Sturmian bounds for H₆⁵⁺ as a trigonal antiprism

Nuclei 1–3 (charge 1) are at height z = 1, 1.2 from the z axis, at azimuths 0°, 120° and 240°; nuclei 4–6 (charge 1) are at height z = −1, 1.2 from the z axis, at azimuths 60°, 180° and 300°. They are held fixed. An electron in ℝ³, at distances r₁, …, r₆ from them, has H = −½Δ − 1/r₁ − … − 1/r₆ in atomic units. We enclose its ground energy E.

Bounds are rounded outwards (lower ones down, upper ones up). Gaps come from the printed bounds.

The point group D₃d makes all 6 sites equivalent. The table gives the distances Rᵢⱼ, the potential of the other charges Zⱼ, and ⟨H⟩ (rounded up) in each nucleus's own 1s orbital. Distances, overlaps and matrices are shown rounded, but used unrounded.
site | to 1 | to 2 | to 3 | to 4 | to 5 | to 6 | Σ Zⱼ/Rᵢⱼ | 1s energy
1 | 0 | 2.08 | 2.08 | 2.33 | 3.12 | 2.33 | 2.14 | −2.56
Site 1 gives E ≤ −2.56, and merging all 6 units of charge gives E ≥ −18.

In the inner product of −½Δ + k²/2, k/rᵢ = Σₙ Pᵢₙ/n, where Pᵢₙ projects on the n² Sturmians of shell n about site i (hydrogen orbitals, all with exponent k). So H ≥ −k²/2 exactly when K = Σ ZᵢPᵢₙ/n is at most k (Birman–Schwinger). Past shell N, replacing 1/n by 1/(N+1) raises K and gives a lower bound on E, while replacing it by 0 gives an upper bound. As Σₙ Pᵢₙ = 1, either leaves a finite matrix.

For N = 1, K ≤ 3 + ½Σ ZᵢPᵢ₁, and that sum's nonzero eigenvalues are those of Mᵢⱼ = S(Rᵢⱼ)Zⱼ, with the overlap S(R) = (1+kR)e^(−kR). For a positive v, the top one lies between the least and greatest (Mv)ᵢ/vᵢ (Collatz–Wielandt). At k = 3.55, S(2.08) = 0.0052, S(2.33) = 0.0024 and the rest are under 0.0005. Each row sums to 1 + 2×0.0052 + 2×0.0024 + …, which unrounded is at most 1.016. So K ≤ 3 + 1.016/2 ≤ 3.55, and E ≥ −6.30125.
For the upper bound, K ≥ Σ ZᵢPᵢ₁. At k = 1.55, S(2.08) = 0.168, S(2.33) = 0.124 and S(3.12) = 0.046. Each row sums to 1 + 2×0.168 + 2×0.124 + 0.046, which unrounded is at least 1.631. So K reaches 1.631 ≥ 1.55, and E ≤ −1.20125.

More shells, with k tuned, give these bounds in interval arithmetic. Only functions invariant under D₃d are needed, as the ground state is positive.
N | functions | tail 6/(N+1) | lower | upper | gap/(−E) | time
1 | 1 | 3 | −6.16 | −1.26 | 157% | 10 ms
2 | 4 | 2 | −3.76 | −2.01 | 56% | 9 ms
3 | 10 | 3/2 | −3.24 | −2.70 | 17% | 10 ms
4 | 20 | 6/5 | −3.17 | −3.04 | 4.2% | 20 ms
6 | 56 | 6/7 | −3.142 | −3.113 | 0.93% | 20 ms
8 | 120 | 2/3 | −3.136 | −3.122 | 0.45% | 30 ms
12 | 364 | 6/13 | −3.1323 | −3.1287 | 0.12% | 0.1 s
16 | 816 | 6/17 | −3.1316 | −3.1298 | 0.058% | 0.7 s
20 | 1540 | 2/7 | −3.13122 | −3.13030 | 0.029% | 2.9 s
From N = 12 to 20 the gap falls like N^−2.7. The upper bound passes site 1's −2.56 by N = 3. An uncertified Ritz calculation in 294 Gaussians gives −3.13085.

A cut only misprices the weight beyond it. Here, uncertified, are the N = 20 trial state's weights ⟨Pᵢₙ⟩ in percent, the Gaussians' ⟨1/rᵢ⟩ = −∂E/∂Zᵢ, and the same derivative of the N = 2 lower bound.
site | n=1 | 2 | 3 | 4 | 5 | n>5 | ⟨1/rᵢ⟩ | at N=2
1 | 11.4 | 23.9 | 34.3 | 22.6 | 4.5 | 3.3 | 0.620 | 1.07
So ⟨−½Δ⟩ ≈ −3.131 + 6×0.620 ≈ 0.59.

Multiplying every length by t, at N = 16, with the nuclear repulsion U ≥ 6.419/t:
t | E | gap/(−E) | E + U at least
0.25 | [−8.4137, −8.4125] | 0.014% | 17.2
0.5 | [−5.3391, −5.3379] | 0.022% | 7.49
0.75 | [−3.9373, −3.9359] | 0.036% | 4.62
1 | [−3.1316, −3.1298] | 0.058% | 3.28
1.25 | [−2.6074, −2.6052] | 0.084% | 2.52
1.5 | [−2.2394, −2.2367] | 0.12% | 2.03
2 | [−1.7590, −1.7543] | 0.27% | 1.45
E rises with t (Lieb–Simon), so each row's lower bound holds out to the next, starting from −18 at t = 0. That keeps E + U above hydrogen's −0.5 for all t ≤ 2.